From DQ towards DQG, one inequality at a time: triplet LiAs, (4e, 7o)

The bond length is set to 2.42 Å. H is the Coulomb Hamiltonian of 4 electrons in the 7 natural orbitals of a ³A₂ CASSCF/def2-SVP solution, with 16 inner orbitals (9 a₁, 1 a₂, 3 b₁, 3 b₂) kept full. This finite model is defined by its integrals in double precision, and its lower bounds say nothing about the continuum.

Orbitals (C2v labels; main atomic weights; outer means beyond the valence shells):
1 (a₁): σ on As; As 4p 54%, As 4s 44%
2 (b₁), 3 (b₂): As 4pπ
4 (a₁): outer σ
5 (b₁), 6 (b₂): outer As dπ
7 (a₁): outer As dδ

The determinant Φ with occupations |2110000⟩ and unpaired spins up lies at −2241.3606 hartree. E is H's lowest triplet eigenvalue, in millihartree (mEh) from there, and −E will be called the correlation energy. Starting from the DQ lower bound, how much does each short violated inequality of type G buy?

Energy bounds are rounded outwards (lower ones down, upper ones up). The gaps and percentages that follow come from the printed numbers.

⟨H⟩ is linear in the one- and two-electron density matrices (the moments), so its minimum under conditions that every state obeys is a lower bound, here certified in interval arithmetic. The minimizing moments are called the optimum. With annihilators a, occupations n = a†a and their total N, ⟨B†B⟩ ≥ 0 for any linear combination B of monomials aa (D), a†a† (Q) or a†a (G). With S_z = S = 1, the sum rules are ⟨X(N↑ − 3)⟩ = ⟨X(N↓ − 1)⟩ = ⟨XS₊⟩ = 0 for X = 1 or a†a.

Full CI (56 ³A₂ functions) gives a state Ψ with the leading weights |2110000⟩ 0.974, |1110001⟩ 0.0040, |0112000⟩ 0.0037, |0210100⟩ 0.0024, |0120010⟩ 0.0024, |1011100⟩ 0.0023 and occupations 1.962, 0.998, 0.998, 0.014, 0.011, 0.011, 0.007. Ψ proves E ≤ −32.016 and is numerically exact, so a lower bound's gap to that is its own slack. DQ gives E ≥ −81.6, a gap of 155% of the correlation energy, and DQG gives E ≥ −32.850 (2.6%, in 0.3 s). Each step below finds a few monomials that expose a violation in the last optimum, imposes the condition on all their combinations (a small block of its matrix), and minimizes again. Progress is given as a share of the way from DQ to DQG. Moments are uncertified, and those of the DQ optimum include the occupations 1.907, 0.982, 0.982, 0.041, 0.034, 0.034, 0.020.

Step 1. The optimum violates G on orbital 1 [σ on As]. For B = a†₁↑a₁↓, B†B = (1−n₁↑)n₁↓ = n₁↓ − n₁↑n₁↓ has the mean 0.004 in Ψ, but −0.017 in that optimum. Then E ≥ −77.5, up by 4.1, and 8.4% of the way.

Step 2. The optimum violates G on orbitals 2, 3 [As 4pπ]. Take B₁ = a†₂↑a₃↓ and B₂ = a†₃↑a₂↓.
rounded mean of | Ψ | after step 1
B₁†B₁ = (1−n₂↑)n₃↓ = n₃↓ − n₂↑n₃↓ | 0.000 | 0.014
B₂†B₂ = n₂↓(1−n₃↑) = n₂↓ − n₂↓n₃↑ | 0.000 | 0.014
B₁†B₂ = a†₃↓a₂↑a†₃↑a₂↓ = −a†₃↑a†₃↓a₂↓a₂↑ | 0.000 | 0.030
In the last column the cross term's size exceeds the Cauchy–Schwarz limit √(0.014×0.014) = 0.014. For B = B₁ − B₂, ⟨B†B⟩ = 0.014 + 0.014 − 2×0.030 = −0.032, against 0.000 in Ψ. Then E ≥ −77.0, up by 0.5, and 9.4% of the way.

Step 3. The optimum violates G on orbitals 1 [σ on As], 2, 3 [As 4pπ], 4 [outer σ] and 5, 6 [outer As dπ]. Take B₁ = a†₆↑a₃↑, B₂ = a†₂↑a₅↑ and B₃ = a†₁↑a₄↑.
rounded mean of | Ψ | after step 2
B₁†B₁ = n₃↑(1−n₆↑) = n₃↑ − n₃↑n₆↑ | 0.989 | 0.969
B₂†B₂ = (1−n₂↑)n₅↑ = n₅↑ − n₂↑n₅↑ | 0.004 | 0.027
B₃†B₃ = (1−n₁↑)n₄↑ = n₄↑ − n₁↑n₄↑ | 0.007 | 0.023
B₁†B₂ = a†₃↑a₆↑a†₂↑a₅↑ = a†₂↑a†₃↑a₆↑a₅↑ | 0.029 | 0.151
B₁†B₃ = a†₃↑a₆↑a†₁↑a₄↑ = a†₁↑a†₃↑a₆↑a₄↑ | −0.035 | −0.143
B₂†B₃ = a†₅↑a₂↑a†₁↑a₄↑ = −a†₁↑a†₅↑a₄↑a₂↑ | −0.003 | 0.000
For B = B₁ − 3B₂ + 3B₃, the last column gives ⟨B†B⟩ = 0.969 + 9×0.027 + 9×0.023 − 6×0.151 − 6×0.143 − 18×0.000 = −0.345, against 0.758 in Ψ. Then E ≥ −75.5, up by 1.5, and 13% of the way.

Step 4. The optimum violates G on orbitals 1 [σ on As], 2, 3 [As 4pπ], 4 [outer σ] and 5, 6 [outer As dπ]. Take B₁ = a†₅↑a₂↑, B₂ = a†₁↑a₄↑ and B₃ = a†₃↑a₆↑.
rounded mean of | Ψ | after step 3
B₁†B₁ = n₂↑(1−n₅↑) = n₂↑ − n₂↑n₅↑ | 0.989 | 0.966
B₂†B₂ = (1−n₁↑)n₄↑ = n₄↑ − n₁↑n₄↑ | 0.007 | 0.025
B₃†B₃ = (1−n₃↑)n₆↑ = n₆↑ − n₃↑n₆↑ | 0.004 | 0.020
B₁†B₂ = a†₂↑a₅↑a†₁↑a₄↑ = a†₁↑a†₂↑a₅↑a₄↑ | 0.035 | 0.171
B₁†B₃ = a†₂↑a₅↑a†₃↑a₆↑ = a†₂↑a†₃↑a₆↑a₅↑ | 0.029 | 0.127
B₂†B₃ = a†₄↑a₁↑a†₃↑a₆↑ = −a†₃↑a†₄↑a₆↑a₁↑ | 0.003 | 0.000
For B = B₁ − 3B₂ − 2B₃, the last column gives ⟨B†B⟩ = 0.966 + 9×0.025 + 4×0.020 − 6×0.171 − 4×0.127 + 12×0.000 = −0.263, against 0.778 in Ψ. Then E ≥ −73.9, up by 1.6, and 16% of the way.

Step 5. The optimum violates G on orbitals 1 [σ on As], 3 [As 4pπ], 4 [outer σ], 6 [outer As dπ] and 7 [outer As dδ]. Take B₁ = a†₆↑a₁↑, B₂ = a†₃↑a₄↑ and B₃ = a†₃↑a₇↑.
rounded mean of | Ψ | after step 4
B₁†B₁ = n₁↑(1−n₆↑) = n₁↑ − n₁↑n₆↑ | 0.982 | 0.970
B₂†B₂ = (1−n₃↑)n₄↑ = n₄↑ − n₃↑n₄↑ | 0.002 | 0.019
B₃†B₃ = (1−n₃↑)n₇↑ = n₇↑ − n₃↑n₇↑ | 0.003 | 0.014
B₁†B₂ = a†₁↑a₆↑a†₃↑a₄↑ = −a†₁↑a†₃↑a₆↑a₄↑ | 0.035 | 0.134
B₁†B₃ = a†₁↑a₆↑a†₃↑a₇↑ = a†₁↑a†₃↑a₇↑a₆↑ | 0.017 | 0.114
B₂†B₃ = (1 − n₃↑)a†₄↑a₇↑ | 0.002 | −0.006
For B = B₁ − 3B₂ − 3B₃, the last column gives ⟨B†B⟩ = 0.970 + 9×0.019 + 9×0.014 − 6×0.134 − 6×0.114 − 18×0.006 = −0.329, against 0.751 in Ψ. Then E ≥ −72.8, up by 1.1, and 18% of the way.

Step 6. The optimum violates G on orbitals 1 [σ on As] and 2 [As 4pπ]. For B = a†₂↑a₁↑, B†B = n₁↑(1−n₂↑) = n₁↑ − n₁↑n₂↑ has the mean 0.005 in Ψ, but −0.010 in that optimum. Then E ≥ −72.1, up by 0.7, and 19% of the way.

Step 7. The optimum violates G on orbitals 4 [outer σ], 6 [outer As dπ] and 7 [outer As dδ]. Take B₁ = a†₇↑a₆↑ and B₂ = a†₄↑a₆↑.
rounded mean of | Ψ | after step 6
B₁†B₁ = n₆↑(1−n₇↑) = n₆↑ − n₆↑n₇↑ | 0.008 | 0.009
B₂†B₂ = (1−n₄↑)n₆↑ = n₆↑ − n₄↑n₆↑ | 0.007 | 0.001
B₁†B₂ = −n₆↑a†₄↑a₇↑ | −0.001 | −0.014
In the last column the cross term's size exceeds the Cauchy–Schwarz limit √(0.009×0.001) = 0.003. For B = B₁ + B₂, ⟨B†B⟩ = 0.009 + 0.001 − 2×0.014 = −0.018, against 0.013 in Ψ. Then E ≥ −71.5, up by 0.6, and 21% of the way.

Step 8. The optimum violates G on orbitals 1 [σ on As], 2 [As 4pπ], 4 [outer σ] and 5 [outer As dπ]. Take B₁ = a†₄↑a₁↑, B₂ = a†₂↑a₅↑ and B₃ = a†₁↓a₄↓.
rounded mean of | Ψ | after step 7
B₁†B₁ = n₁↑(1−n₄↑) = n₁↑ − n₁↑n₄↑ | 0.983 | 0.966
B₂†B₂ = (1−n₂↑)n₅↑ = n₅↑ − n₂↑n₅↑ | 0.004 | 0.021
B₃†B₃ = (1−n₁↓)n₄↓ = n₄↓ − n₁↓n₄↓ | 0.006 | 0.013
B₁†B₂ = a†₁↑a₄↑a†₂↑a₅↑ = a†₁↑a†₂↑a₅↑a₄↑ | 0.035 | 0.124
B₁†B₃ = a†₁↑a₄↑a†₁↓a₄↓ = a†₁↑a†₁↓a₄↓a₄↑ | −0.060 | −0.117
B₂†B₃ = a†₅↑a₂↑a†₁↓a₄↓ = −a†₁↓a†₅↑a₄↓a₂↑ | −0.003 | 0.001
For B = B₁ − 3B₂ + 3B₃, the last column gives ⟨B†B⟩ = 0.966 + 9×0.021 + 9×0.013 − 6×0.124 − 6×0.117 − 18×0.001 = −0.192, against 0.557 in Ψ. Then E ≥ −69.4, up by 2.1, and 25% of the way.

Step 9. The optimum violates G on orbitals 1 [σ on As], 2 [As 4pπ] and 7 [outer As dδ]. Take B₁ = a†₂↑a₇↓ and B₂ = a†₂↑a₁↓.
rounded mean of | Ψ | after step 8
B₁†B₁ = (1−n₂↑)n₇↓ = n₇↓ − n₂↑n₇↓ | 0.000 | 0.001
B₂†B₂ = n₁↓(1−n₂↑) = n₁↓ − n₁↓n₂↑ | 0.002 | −0.001
B₁†B₂ = (1 − n₂↑)a†₇↓a₁↓ | 0.000 | 0.008
The last column's −0.001 for B₂ is already impossible, and the cross term makes it worse. For B = B₁ − B₂, ⟨B†B⟩ = 0.001 − 0.001 − 2×0.008 = −0.016, against 0.002 in Ψ. Then E ≥ −69.3, up by 0.1, and 25% of the way.

Step 10. The optimum violates G on orbitals 4 [outer σ], 5 [outer As dπ] and 7 [outer As dδ]. Take B₁ = a†₅↑a₄↑ and B₂ = a†₅↑a₇↑.
rounded mean of | Ψ | after step 9
B₁†B₁ = n₄↑(1−n₅↑) = n₄↑ − n₄↑n₅↑ | 0.006 | 0.012
B₂†B₂ = (1−n₅↑)n₇↑ = n₇↑ − n₅↑n₇↑ | 0.006 | 0.004
B₁†B₂ = (1 − n₅↑)a†₄↑a₇↑ | 0.001 | 0.014
In the last column the cross term's size exceeds the Cauchy–Schwarz limit √(0.012×0.004) = 0.007. For B = B₁ − B₂, ⟨B†B⟩ = 0.012 + 0.004 − 2×0.014 = −0.012, against 0.010 in Ψ. Then E ≥ −68.7, up by 0.6, and 26% of the way.

Some later steps, taken in the same way:
step | type | the block's lowest eigenvalue | E ≥ | of the way | gap over −E
15 | G | −0.013 | −66.2 | 32% | 107%
20 | G | −0.0041 | −64.5 | 35% | 101%
30 | G | −0.0034 | −61.3 | 42% | 91%
40 | G | −0.0033 | −60.1 | 44% | 88%

At step 10, withdrawing the block of step 1, 2, 3, 4, 5, 6, 7, 8, 9 or 10 would cost 2.3, 0.2, 1.3, 0.6, 1.1, under 0.1, 0.3, 2.5, 0.1 or 0.6 mEh. After step 40, the whole matrix still has an eigenvalue of −0.052 in G.